Certifying the spin gap of 4-pyrone in the Pariser–Parr–Pople model

The molecule is C₅H₄O₂, with the SMILES O=C1C=COC=C1. Its seven heavy atoms, numbered in that order, have one π orbital each, and the seven bonds are 1–2–…–7 and 2–7. The Hamiltonian is H = −t Σ hᵢⱼ + Σ εᵢnᵢ + U Σ nᵢ↑nᵢ↓ + Σ Vᵢⱼ(nᵢ − zᵢ)(nⱼ − zⱼ), where hᵢⱼ = Σσ (c†ᵢσ cⱼσ + h.c.) hops along a bond. Here t = 2.4 eV and U = 11.26 eV. The site energy εᵢ is −4 eV on oxygen 1, −12 eV on oxygen 5, and 0 elsewhere. The core charge zᵢ is 2 on atom 5, and 1 elsewhere. The geometry is idealized as flat, with bonds of 1.4 Å, regular rings and radial bonds from the rings. The last sum has each pair of atoms once. At r Å apart, Vᵢⱼ is Ohno's form U/√(1 + (Ur/14.4)²) rounded to 0.01 eV, which at the shortest distances gives 7.59 eV at 1.40 Å, 5.25 eV at 2.425 Å and 4.68 eV at 2.80 Å.

For eight π electrons in this finite lattice model, E(S) is the lowest energy with total spin S. Which spin lies lowest, and by how much?

Bounds are rounded outwards (lower ones down, upper ones up). Gaps and percentages come from the rounded numbers.

The Hückel levels are −12.926, −5.706, −2.857, −2.400, 0.977, 2.400 and 4.513 eV, so eight free electrons close a shell below a gap of 3.377 eV. Atom by atom, the frontier orbitals are (0, 0, 0.50, 0.50, 0, −0.50, −0.50) at −2.400 eV and (0.26, −0.54, −0.02, 0.55, −0.20, 0.55, −0.02) at 0.977 eV.

S | multiplets | free electrons | E(S) ≤ (numerical eigenvector)
0 | 490 | −47.78 | −31.439
1 | 588 | −44.40 | −28.957
2 | 140 | −39.14 | −25.594
3 | 7 | −28.93 | −18.772

The trial states suggest Δ = E(1) − E(0) ≈ 2.482 eV, but a positive lower bound on Δ needs a lower bound on E(1) above −31.439 eV. We minimize ⟨H⟩ over moments for which ⟨A†B⟩ is a positive semidefinite matrix, and verify the dual solution in interval arithmetic. The sector enters as ⟨A†Z⟩ = 0 for Z = Σnᵢ − 8 and the total Sᶻ − S and S⁺, which annihilate a multiplet's top state. Moments are averaged over the symmetry (3↔7, 4↔6). Rung 0 draws A and B from 1, cᵢσ, nᵢ, nᵢ↑nᵢ↓, cᵢ↑cᵢ↓ and the spins Sᵢ, and each later rung adds a family, all together with adjoints, spin-rotated images and i ↔ j.

rung | added | moments | seconds | E(0) ≥ | E(1) ≥ | Δ ≥ | Δ ≤
0 | – | 99 and 178 | 0.3 | −35.831 | −33.136 | −1.697 | 6.874
1 | nᵢ↓cᵢ↑ on the 7 atoms | 136 and 252 | 0.3 | −33.798 | −31.480 | −0.041 | 4.841
2 | c†c and cc on all 21 pairs (the D, Q and G conditions) | 472 and 1124 | 8.1 | −31.553 | −29.048 | 2.391 | 2.596
3 | Sᶻᵢcⱼ↑ + S⁻ᵢcⱼ↓ on the 7 bonds | 548 and 1276 | 9.8 | −31.552 | −29.048 | 2.391 | 2.595
4 | nᵢcⱼ↑ on the 7 bonds | 684 and 1556 | 12 | −31.548 | −29.045 | 2.394 | 2.591
5 | c†ⱼ↓cᵢ↑cᵢ↓ on the 7 bonds | 872 and 1932 | 16 | −31.536 | −29.043 | 2.396 | 2.579
6 | Sᶻᵢcₖ↑ + S⁻ᵢcₖ↓ on the 8 pairs i, k two bonds apart | 1130 and 2506 | 26 | −31.523 | −29.040 | 2.399 | 2.566

Rung 2 is the first to prove Δ > 0, and the last bracket is 6.7% as wide as the expected gap. For the other spins, rung 0 without the condition on S⁺ gives E(S) ≥ −28.336 eV for all S ≥ 2. So the ground state is a singlet, and these bounds put every other spin at least 2.399 eV higher. Here the sectors are small enough for verified Cholesky factorizations of H − E. With the numerical eigenvectors they give −31.4392 ≤ E(0) ≤ −31.4391 eV and −28.9572 ≤ E(1) ≤ −28.9571 eV, so 2.4819 ≤ Δ ≤ 2.4821 eV. The differences of each rung's two lower bounds, 2.318, 2.505, 2.504, 2.503, 2.493 and 2.483 eV from rung 1 on, are only estimates. At rung 5, a rotation-invariant mixture with only ⟨S²⟩ ≥ 2 has 872 moments and gives E(1) ≥ −29.779 eV, a loss of 0.736 eV. Keeping Sᶻ = 1 but dropping the condition on S⁺ gives −29.045 eV, a loss of 0.002 eV.

Some uncertified moments at rung 6, beside the symmetry-averaged trial states', are:

moment | S = 0, optimum | S = 0, trial | S = 1, optimum | S = 1, trial
⟨Sᶻ₁⟩ | 0.000 | 0.000 | 0.326 | 0.331
⟨Sᶻ₂⟩ | 0.000 | 0.000 | 0.076 | 0.081
⟨Sᶻ₃⟩ | 0.000 | 0.000 | 0.073 | 0.064
⟨Sᶻ₄⟩ | 0.000 | 0.000 | 0.158 | 0.160
⟨Sᶻ₅⟩ | 0.000 | 0.000 | 0.138 | 0.140
⟨h₁₂⟩ | 1.385 | 1.396 | 0.943 | 0.934
⟨h₂₃⟩ | 0.838 | 0.829 | 1.002 | 1.010
⟨h₃₄⟩ | 1.578 | 1.598 | 1.248 | 1.269
⟨h₄₅⟩ | 0.839 | 0.829 | 0.669 | 0.658
electrons per orbital at −2.857 | 1.856 | 1.859 | 1.196 | 1.188
electrons per orbital at −2.400 | 1.929 | 1.936 | 1.853 | 1.865
electrons per orbital at 0.977 | 0.220 | 0.213 | 0.976 | 1.000
electrons per orbital at 2.400 | 0.076 | 0.067 | 0.166 | 0.137